A hexomino in the magnetic field B = 3

· ■ · ·
· ■ · ·
■ ■ ■ ■

These unit squares have the origin at the picture's lower left corner. Bound the lowest eigenvalue λ₁ of the continuum (−i∇ − A)², with curl A = B and hard walls.

Bounds, including that on |A|, are rounded outwards (lower ones down, upper ones up). Percentages come from the printed bounds.

The flux is 3×6/2π = 2.86 quanta. Take A = B(−0.5y + 0.5, 0.5x − 1).

hull corner | A/B | squared
(0, 0) | (0.5, −1) | 1.25
(4, 0) | (0.5, 1) | 1.25
(4, 1) | (0, 1) | 1
(2, 3) | (−1, 0) | 1
(1, 3) | (−1, −0.5) | 1.25
(0, 1) | (0, −1) | 1

So |A| ≤ 1.12B, and by the triangle inequality no √λₙ moves faster than 1.12 per unit of B. If the bound so carried for level n exceeds Ritz value n − 1, Lehmann–Goerisch restores tight lower bounds below n. Each step thus spends at least one level. At B = 0, where Lehmann–Goerisch starts the chain from Liu's bound on a higher level, 8.0045 ≤ λ₁ ≤ 8.0056. Each row carries one bound to the next field, checks it against the Ritz value below it, and encloses λ₁ there.

at the old B | new B | carried bound | Ritz | λ₁
λ₂₄ ≥ 67.26 | 0.16 | (√67.26 − 0.1792)² ≥ 64.35 | λ₂₃ ≤ 63.09 | 8.005 to 8.007
λ₂₃ ≥ 62.49 | 0.22 | (√62.49 − 0.0672)² ≥ 61.43 | λ₂₂ ≤ 60.43 | 8.006 to 8.008
λ₂₁ ≥ 59.24 | 0.28 | (√59.24 − 0.0672)² ≥ 58.21 | λ₂₀ ≤ 57.39 | 8.007 to 8.009
λ₂₀ ≥ 56.82 | 0.5 | (√56.82 − 0.2464)² ≥ 53.16 | λ₁₉ ≤ 52.40 | 8.014 to 8.016
λ₁₉ ≥ 51.93 | 0.64 | (√51.93 − 0.1568)² ≥ 49.69 | λ₁₈ ≤ 49.36 | 8.020 to 8.022
λ₁₇ ≥ 48.89 | 0.74 | (√48.89 − 0.112)² ≥ 47.33 | λ₁₆ ≤ 47.08 | 8.025 to 8.028
λ₁₆ ≥ 46.72 | 0.82 | (√46.72 − 0.0896)² ≥ 45.50 | λ₁₅ ≤ 45.16 | 8.030 to 8.033
λ₁₅ ≥ 44.89 | 0.94 | (√44.89 − 0.1344)² ≥ 43.10 | λ₁₄ ≤ 42.83 | 8.038 to 8.041
λ₁₄ ≥ 42.45 | 0.98 | (√42.45 − 0.0448)² ≥ 41.86 | λ₁₃ ≤ 41.58 | 8.041 to 8.044
λ₁₃ ≥ 41.44 | 1.02 | (√41.44 − 0.0448)² ≥ 40.86 | λ₁₂ ≤ 40.34 | 8.044 to 8.047
λ₁₂ ≥ 40.15 | 1.08 | (√40.15 − 0.0672)² ≥ 39.30 | λ₁₁ ≤ 38.85 | 8.049 to 8.052
λ₁₁ ≥ 38.55 | 1.32 | (√38.55 − 0.2688)² ≥ 35.28 | λ₁₀ ≤ 35.07 | 8.072 to 8.075
λ₁₀ ≥ 34.77 | 1.56 | (√34.77 − 0.2688)² ≥ 31.67 | λ₉ ≤ 31.48 | 8.099 to 8.102
λ₉ ≥ 31.26 | 1.96 | (√31.26 − 0.448)² ≥ 26.45 | λ₈ ≤ 26.20 | 8.154 to 8.157
λ₈ ≥ 26.10 | 2.1 | (√26.10 − 0.1568)² ≥ 24.52 | λ₇ ≤ 24.24 | 8.176 to 8.179
λ₇ ≥ 24.14 | 2.5 | (√24.14 − 0.448)² ≥ 19.93 | λ₆ ≤ 19.72 | 8.248 to 8.251
λ₆ ≥ 19.69 | 2.76 | (√19.69 − 0.2912)² ≥ 17.19 | λ₅ ≤ 17.04 | 8.301 to 8.304
λ₅ ≥ 17.00 | 2.98 | (√17.00 − 0.2464)² ≥ 15.02 | λ₄ ≤ 14.91 | 8.349 to 8.353
λ₄ ≥ 14.81 | 3 | (√14.81 − 0.0224)² ≥ 14.63 | λ₃ ≤ 12.51 | 8.3544 to 8.3571

After 19 steps with 1111 quintic functions (6.9 s), 8.3544 ≤ λ₁ ≤ 8.3571, a width of 0.77% of the magnetic shift, which is about 8.3571 − 8.0045 = 0.3526. Also 11.74 ≤ λ₂ ≤ 11.75 and 12.50 ≤ λ₃ ≤ 12.51. The Landau bound λ₁ ≥ B reaches 36% of λ₁, and the diamagnetic bound, which is the field-free 8.0045, reaches 96%. Uncertified, the field-free state has the position covariance C ≈ [0.180, −0.009; −0.009, 0.135], so its shift B² det C/tr C ≈ 0.692 in the best linear gauge is 1.96 times the true one.